Two-electron density-matrix bounds for nitroacetylene (C₂HNO₂) with C1–C2 at 1.7 Å, (10e, 9o)

The model geometry is planar C2v, with these bond lengths in Å: C1–C2 1.20; C2–N 1.39; each N–O 1.21; C1–H 1.05. Angles: C2–C1–H 180°, C1–C2–N 180°, O1–N–C2 117°. From there C1–C2 is set to 1.7 Å, the pieces moving rigidly. H is the Coulomb Hamiltonian of 10 electrons in the 9 natural orbitals of a ¹A₁ CASSCF/6-31G solution, with 13 inner orbitals (9 a₁, 4 b₂) kept full. This finite model is defined by its integrals in double precision, and its lower bounds say nothing about the continuum.

Orbitals (C2v labels; main atomic weights):
1 (b₁): π(N–O); N 2p 62%, O 2p 35%
2 (a₁): σ(C1–C2); C2 2s 31%, C1 2p 27%, C2 2p 22%
3 (a₂): nonbonding π; O 2p 100%
4 (b₁): π(C1–C2); C 2p 97%
5 (b₂): in-plane π(C1–C2); C2 2p 50%, C1 2p 49%
6 (b₁): π*(C1–C2); C1 2p 46%, C2 2p 31%
7 (b₂): in-plane π*(C1–C2); C1 2p 51%, C2 2p 48%
8 (b₁): π*(C–N, N–O); O 2p 41%, N 2p 34%
9 (a₁): σ*(C1–C2); C2 2s 34%, C1 2s 28%, C1 2p 21%

The determinant Φ with occupations |222220000⟩ lies at −279.8174 hartree. E is H's lowest singlet eigenvalue, in millihartree (mEh) from there, and −E will be called the correlation energy. How closely does each positivity condition bound E, and what does it forbid?

Energy bounds are rounded outwards (lower ones down, upper ones up). The gaps and percentages that follow come from the printed numbers, and are rounded down where marked ≥.

⟨H⟩ is linear in the one- and two-electron density matrices (the moments), so its minimum under conditions that every state obeys is a lower bound, here certified in interval arithmetic. The minimizing moments are called the optimum. With annihilators a, occupations n = a†a and their total N, ⟨B†B⟩ ≥ 0 for any linear combination B of monomials aa (D), a†a† (Q) or a†a (G). For aaa (T1) or a†aa (T2), the three-electron terms cancel in ⟨B†B + BB†⟩ ≥ 0. The moments are spin-invariant, and obey the sum rules ⟨X(N − 10)⟩ = ⟨XS_z⟩ = 0 for X = 1 or a†a. So the 10 electrons form 15 singlet and 30 triplet pairs, and the 8 holes 10 and 18. The 498 distinct moments fill blocks of these sizes.
operators | A₁ | A₂ | B₁ | B₂
D, Q, spin 0 | 17 | 10 | 10 | 8
D, Q, spin 1 | 8 | 10 | 10 | 8
G, spin 0 | 25 | 20 | 20 | 16
G, spin 1 | 25 | 20 | 20 | 16
T1, spin 1/2 | 60 | 56 | 64 | 60
T1, spin 3/2 | 22 | 24 | 16 | 22
T2, spin 1/2 | 182 | 169 | 196 | 182
T2, spin 3/2 | 82 | 80 | 80 | 82

H couples Φ by V = 165 mEh to a function with occupations |222200200⟩ that lies Δ = 351 above it, so those two alone reach about Δ/2 − √(V² + Δ²/4) = −65. Full CI (1,380 ¹A₁ functions) gives a state Ψ with the leading weights |222220000⟩ 0.667, |222200200⟩ 0.058, |222022000⟩ 0.044, |222111100⟩ 0.043, |220221010⟩ 0.030, |220220020⟩ 0.024 and occupations 1.988, 1.916, 1.834, 1.749, 1.741, 0.276, 0.255, 0.148, 0.092. Ψ proves E ≤ −287.25 and is numerically exact, so a lower bound's gap to that is its own slack. Among cheaper upper bounds, CISD (68 functions) gives −230, CISDT (280 functions) gives −231 and CISDTQ (723 functions) gives −280.9.

In the ladder, Pauli caps each spin orbital at one electron. An eigenvalue is the least value of a condition's mean square over B with coefficients of norm 1, and the last column has those below −10⁻⁵ of the next two conditions, at each optimum.
conditions | E ≥ | gap | gap over −E | seconds | eigenvalues
D | −7725 | 7437.75 | 2589% | 0.07 | Q −4.0, G −20
D+Pauli | −5288 | 5000.75 | 1741% | 0.07 | Q −1.0, G −8.0
DQ | −1734 | 1446.75 | 504% | 0.1 | G −2.9, T1 −0.50
DG | −344.3 | 57.05 | 20% | 0.1 | Q −0.13, T1 −0.10
DQG | −308.5 | 21.25 | 7.4% | 0.1 | T1 −0.024, T2 −0.031
DQG+T1 | −299.52 | 12.27 | 4.3% | 0.4 | T2 −0.014
DQG+T2 | −290.81 | 3.56 | 1.2% | 2.8 | T1 −0.00010
DQG+T1+T2 | −290.81 | 3.56 | 1.2% | 4.0 | –

D alone lets orbital 1 [π(N–O)] hold 4.93 electrons, and Pauli closes 33% of the D gap.

The D+Pauli optimum violates Q, for example on orbital 3 [nonbonding π]. For B = a†₃↑a†₃↓, B†B = (1−n₃↑)(1−n₃↓) = 1 − n₃↑ − n₃↓ + n₃↑n₃↓ has the mean 0.083 in Ψ, but −1.000 in that optimum. In all, Q closes 71% of the D+Pauli gap. Imposing this inequality alone gives E ≥ −5160, or 3.6% of the gain from Q.

The DQ optimum violates G, for example on orbitals 4 [π(C1–C2)], 5 [in-plane π(C1–C2)], 6 [π*(C1–C2)] and 7 [in-plane π*(C1–C2)]. Take B₁ = a†₆↑a₄↓ and B₂ = a†₇↑a₅↓.
rounded mean of | Ψ | DQ
B₁†B₁ = n₄↓(1−n₆↑) = n₄↓ − n₄↓n₆↑ | 0.827 | −0.039
B₂†B₂ = n₅↓(1−n₇↑) = n₅↓ − n₅↓n₇↑ | 0.847 | −0.186
B₁†B₂ = a†₄↓a₆↑a†₇↑a₅↓ = −a†₄↓a†₇↑a₆↑a₅↓ | 0.059 | 1.079
The last column's −0.186 for B₂ is already impossible, and the cross term makes it worse. For B = B₁ − B₂, ⟨B†B⟩ = −0.039 − 0.186 − 2×1.079 = −2.383, against 1.556 in Ψ. In all, G closes 99% of the DQ gap. Imposing this 2×2 block alone gives E ≥ −1718, or 1.1% of the gain from G. All of G on these 4 orbitals gives E ≥ −1468, or 19% of that gain.

The DG optimum violates Q, for example on orbitals 2 [σ(C1–C2)] and 3 [nonbonding π]. Take B₁ = a†₂↑a†₃↓ and B₂ = a†₂↓a†₃↑.
rounded mean of | Ψ | DG
B₁†B₁ = (1−n₂↑)(1−n₃↓) = 1 − n₂↑ − n₃↓ + n₂↑n₃↓ | 0.003 | −0.007
B₂†B₂ = (1−n₂↓)(1−n₃↑) = 1 − n₂↓ − n₃↑ + n₂↓n₃↑ | 0.003 | −0.007
B₁†B₂ = a₃↓a₂↑a†₂↓a†₃↑ = a†₂↓a†₃↑a₃↓a₂↑ | 0.000 | 0.023
The last column's −0.007 for B₁ is already impossible, and the cross term makes it worse. For B = B₁ − B₂, ⟨B†B⟩ = −0.007 − 0.007 − 2×0.023 = −0.060, against 0.006 in Ψ. In all, Q closes 63% of the DG gap. Imposing this 2×2 block alone gives E ≥ −344.0, or 0.8% of the gain from Q. All of Q on these 2 orbitals gives E ≥ −344.0, or 0.8% of that gain.

The DQG optimum violates T1, for example on orbitals 2 [σ(C1–C2)], 5 [in-plane π(C1–C2)], 6 [π*(C1–C2)], 7 [in-plane π*(C1–C2)] and 9 [σ*(C1–C2)]. Take B₁ = a₉↑a₆↑a₂↑ and B₂ = a₇↑a₆↑a₅↑ (braces are anticommutators).
rounded mean of | Ψ | DQG
{B₁†, B₁} = n₂↑n₆↑n₉↑ + (1−n₂↑)(1−n₆↑)(1−n₉↑) = 1 − n₂↑ − n₆↑ − n₉↑ + n₂↑n₆↑ + n₂↑n₉↑ + n₆↑n₉↑ | 0.008 | 0.009
{B₂†, B₂} = n₅↑n₆↑n₇↑ + (1−n₅↑)(1−n₆↑)(1−n₇↑) | 0.010 | −0.001
{B₁†, B₂} = [n₆↑ + (1−n₆↑)]a†₂↑a†₉↑a₇↑a₅↑ = a†₂↑a†₉↑a₇↑a₅↑ | 0.005 | 0.009
The last column's −0.001 for B₂ is already impossible, and the cross term makes it worse. For B = B₁ − B₂, ⟨B†B + BB†⟩ = 0.009 − 0.001 − 2×0.009 = −0.010, against 0.008 in Ψ. In all, T1 closes 42% of the DQG gap. Imposing this 2×2 block alone gains next to nothing. All of T1 on these 5 orbitals gives E ≥ −307.3, or 13% of the gain from T1.

The DQG optimum violates T2, for example on orbitals 2 [σ(C1–C2)], 7 [in-plane π*(C1–C2)] and 9 [σ*(C1–C2)]. Take B₁ = a†₉↓a₇↑a₂↑ and B₂ = a†₇↓a₉↑a₂↑.
rounded mean of | Ψ | DQG
{B₁†, B₁} = n₂↑n₇↑(1−n₉↓) + (1−n₂↑)(1−n₇↑)n₉↓ = n₉↓ + n₂↑n₇↑ − n₂↑n₉↓ − n₇↑n₉↓ | 0.1212 | 0.1207
{B₂†, B₂} = n₂↑(1−n₇↓)n₉↑ + (1−n₂↑)n₇↓(1−n₉↑) | 0.0104 | 0.0021
{B₁†, B₂} = −[n₂↑ + (1−n₂↑)]a†₇↑a†₇↓a₉↓a₉↑ = −a†₇↑a†₇↓a₉↓a₉↑ | −0.0158 | −0.0277
In the last column the cross term's size exceeds the Cauchy–Schwarz limit √(0.1207×0.0021) = 0.0159. For B = B₁ + 3B₂, ⟨B†B + BB†⟩ = 0.1207 + 9×0.0021 − 6×0.0277 = −0.0266, against 0.1200 in Ψ. In all, T2 closes 83% of the DQG gap. Imposing this 2×2 block alone gives E ≥ −308.3, or 1.1% of the gain from T2. All of T2 on these 3 orbitals gives E ≥ −308.3, or 1.1% of that gain.

The DQG+T1 optimum violates T2, for example on orbitals 2 [σ(C1–C2)], 4 [π(C1–C2)] and 5 [in-plane π(C1–C2)]. Take B₁ = a†₅↓a₅↑a₄↑ and B₂ = a†₂↓a₄↑a₂↑.
rounded mean of | Ψ | DQG+T1
{B₁†, B₁} = n₄↑n₅↑(1−n₅↓) + (1−n₄↑)(1−n₅↑)n₅↓ = n₅↓ + n₄↑n₅↑ − n₄↑n₅↓ − n₅↑n₅↓ | 0.0142 | 0.0221
{B₂†, B₂} = n₂↑(1−n₂↓)n₄↑ + (1−n₂↑)n₂↓(1−n₄↑) | 0.0142 | 0.0088
{B₁†, B₂} = −[n₄↑ + (1−n₄↑)]a†₂↓a†₅↑a₅↓a₂↑ = −a†₂↓a†₅↑a₅↓a₂↑ | 0.0136 | 0.0175
In the last column the cross term's size exceeds the Cauchy–Schwarz limit √(0.0221×0.0088) = 0.0139. For B = B₁ − B₂, ⟨B†B + BB†⟩ = 0.0221 + 0.0088 − 2×0.0175 = −0.0041, against 0.0012 in Ψ. In all, T2 closes 71% of the DQG+T1 gap. Imposing this 2×2 block alone gives E ≥ −299.01, or 5.9% of the gain from T2. All of T2 on these 3 orbitals gives E ≥ −298.83, or 7.9% of that gain.

The optima's moments, here and above, are uncertified. In this selection, n with no arrow counts both spins, and S is an orbital's spin.
rounded mean of | Ψ | DQG+T1+T2 | DQG+T1 | DQG | DQ
n₁ | 1.988 | 1.988 | 1.984 | 1.981 | 1.947
n₂ | 1.916 | 1.914 | 1.918 | 1.913 | 1.000
n₃ | 1.834 | 1.834 | 1.832 | 1.823 | 1.027
n₄ | 1.749 | 1.745 | 1.748 | 1.743 | 1.000
n₅ | 1.741 | 1.736 | 1.745 | 1.738 | 1.000
n₆ | 0.276 | 0.280 | 0.280 | 0.303 | 1.005
n₇ | 0.255 | 0.259 | 0.249 | 0.255 | 1.000
n₈ | 0.148 | 0.149 | 0.146 | 0.143 | 1.021
n₉ | 0.092 | 0.095 | 0.099 | 0.102 | 1.000
a†₇↑a†₇↓a₅↓a₅↑ | −0.262 | −0.261 | −0.253 | −0.250 | 0.000
a†₆↑a†₆↓a₄↓a₄↑ | −0.222 | −0.221 | −0.219 | −0.219 | 0.000
a†₈↑a†₈↓a₃↓a₃↑ | −0.177 | −0.176 | −0.173 | −0.175 | 0.000
S₄·S₅ | −0.041 | −0.045 | −0.036 | −0.035 | 0.005
S₆·S₈ | −0.038 | −0.037 | −0.036 | −0.034 | 0.032

So −290.81 ≤ E ≤ −287.25. CISD provably holds at least 230/308.5 ≥ 74.5% of the correlation energy by DQG, and 230/290.81 ≥ 79.0% by DQG+T1+T2.